Ising model on the square lattice: how to share the energy among clusters

The infinite square lattice consists of the integer points (x, y), with metric R² = x² + y². Each site has a spin σ = ±1, and H = Σ J σᵢσⱼ, counting each pair once, with couplings labelled by symmetry class.

class | R² | example | pairs per site
1 | 1 | (0,0) to (1,0) | 2
2 | 2 | (0,0) to (1,1) | 2
3 | 4 | (0,0) to (2,0) | 2
5 | 8 | (0,0) to (2,2) | 2

Bound the ground-state energy per site, E₀, for (J₁, J₂, J₃, J₅) = (3, −2, 1, 1), (3, 2, 1, 1) and (3, 1, 3, −2).

With spatial averages C = ⟨σᵢσⱼ⟩, the energy per site is E = 2J₁C₁ + 2J₂C₂ + 2J₃C₃ + 2J₅C₅. If a cluster's energy ε averages to E over its symmetry images, then E₀ ≥ min ε. Equal shares divide each coefficient by the number of such terms in the cluster. Optimized shares, from a linear program, move weight between terms that are congruent under the lattice's symmetries. Consistent marginals also allow differences of congruent products that are not in H, which average to zero too. Every bound is checked exactly on all states. The clusters need not be nested, and a site's letter also stands for its value.

sites | cluster | terms in C₁, C₂, C₃, C₅ | states up to symmetry
5 | a (0,0), b (1,0), c (2,0), d (0,1), e (0,2) | 4, 1, 2, 1 | 20
9 | a (0,0), b (1,0), c (2,0), d (0,1), e (1,1), f (2,1), g (0,2), k (1,2), l (2,2) | 12, 8, 6, 2 | 102
10 | a (0,−1), b (2,−1), c (0,0), d (1,0), e (2,0), f (0,1), g (1,1), k (2,1), l (0,2), m (2,2) | 11, 8, 8, 4 | 288
13 | a (1,−1), b (0,0), c (1,0), d (2,0), e (−1,1), f (0,1), g (1,1), k (2,1), l (3,1), m (0,2), o (1,2), p (2,2), r (1,3) | 16, 16, 10, 6 | 1236

The 5-site cluster can be checked by hand. The table below lists its states up to symmetry and a flip of all spins, with their sums of the terms in C₁, C₂, C₃, C₅, and their energies.
For (3, −2, 1, 1), equal shares for (C₁, C₂, C₃, C₅) are (3/2, −4, 1, 2), which gives ε₁ ≥ −9. Adding (5/6)(bc + de) − (5/6)(ab + ad), which averages to 0, gives ε₁′ ≥ −22/3.
For (3, 2, 1, 1), equal shares are (3/2, 4, 1, 2), which gives ε₂ ≥ −9. Adding −(3/2)(bc + de) + (3/2)(ab + ad), which averages to 0, gives ε₂′ ≥ −6.
For (3, 1, 3, −2), equal shares are (3/2, 2, 3, −4), which gives ε₃ ≥ −12.

abcde | sums of its terms | 2ε₁ | 3ε₁′ | 2ε₂ | ε₂′ | 2ε₃
+++++ | 4, 1, 2, 1 | 12 | 18 | 28 | 14 | 20
++++− | 2, 1, 0, −1 | −6 | −14 | 10 | 8 | 18
+++−+ | 0, −1, 2, 1 | 16 | 24 | 0 | 0 | 0
+++−− | 2, −1, 0, −1 | 10 | 20 | −6 | −6 | 10
++−+− | 0, 1, −2, 1 | −8 | −22 | 8 | 10 | −16
++−−+ | −2, −1, 0, −1 | −2 | −8 | −18 | −6 | −2
++−−− | 0, −1, −2, 1 | 8 | 12 | −8 | −4 | −24
+−+−+ | −4, 1, 2, 1 | −12 | −18 | 4 | 2 | −4
+−+−− | −2, 1, 0, −1 | −18 | −22 | −2 | −4 | 6
+−−−− | 0, 1, −2, 1 | −8 | −2 | 8 | −2 | −16

For (3, −2, 1, 1), take σ = −1 only where x + y ≡ 0 mod 2 (2-site √2×√2 cell). Its moments (C₁, C₂, C₃, C₅) are (−1, 1, 1, 1), so E₀ ≤ −6. The table gives a lowest state of each cluster under equal shares, and its lower bounds. Gaps, in brackets, are relative to the ordering energy (a uniformly random configuration’s energy minus this one’s), 6. Consistent marginals gain nothing over optimized shares on these clusters. An entry “same” repeats the bound to its left.

sites | lowest state | equal | optimized
5 | +−+−− | −9 (50%) | −22/3 (22%)
9 | ++−+−+−+− | −19/3 (5.6%) | −6
10 | ++−+−+−+−− | −6 | same
13 | ++−++−+−++−++ | −6 | same

So E₀ = −6. On 5 sites equal shares pick +−+−−, which, averaged over the cluster's symmetries, gives ⟨ab⟩ = −1 but ⟨bc⟩ = 0, although these are congruent.

For (3, 2, 1, 1), take σ = −1 only where 2x + y ≡ 0, 1 mod 4 (4-site cell). Its moments are (−1/2, 0, 0, −1), so E₀ ≤ −5. Gaps, in brackets, are relative to the ordering energy, 5. Consistent marginals gain nothing over optimized shares on these clusters.

sites | lowest state | equal | optimized
5 | ++−−+ | −9 (80%) | −6 (20%)
9 | ++−−−+++− | −5 | same
10 | +−−+++−−−+ | −64/11 (16%) | −5
13 | ++−+−+−+−−+−+ | −5 | same

So E₀ = −5.

For (3, 1, 3, −2), take σ = −1 only where x − y ≡ 0, 1 mod 4 (4-site cell). Its moments are (0, 0, −1, 1), so E₀ ≤ −10. Gaps, in brackets, are relative to the ordering energy, 10. Consistent marginals gain nothing over optimized shares on these clusters.

sites | lowest state | equal | optimized
5 | ++−−− | −12 (20%) | same
9 | ++−++−−−+ | −10 | same
10 | +−−++−−++− | −128/11 (16%) | −10
13 | +++−++−−+−−++ | −10 | same

So E₀ = −10. On 10 sites equal shares pick +−−++−−++−, which gives ⟨cf⟩ = 1 but ⟨ac⟩ = −1.

The linear programs for the two largest clusters took 0.1 s on 10 sites and 0.6 s on 13 sites.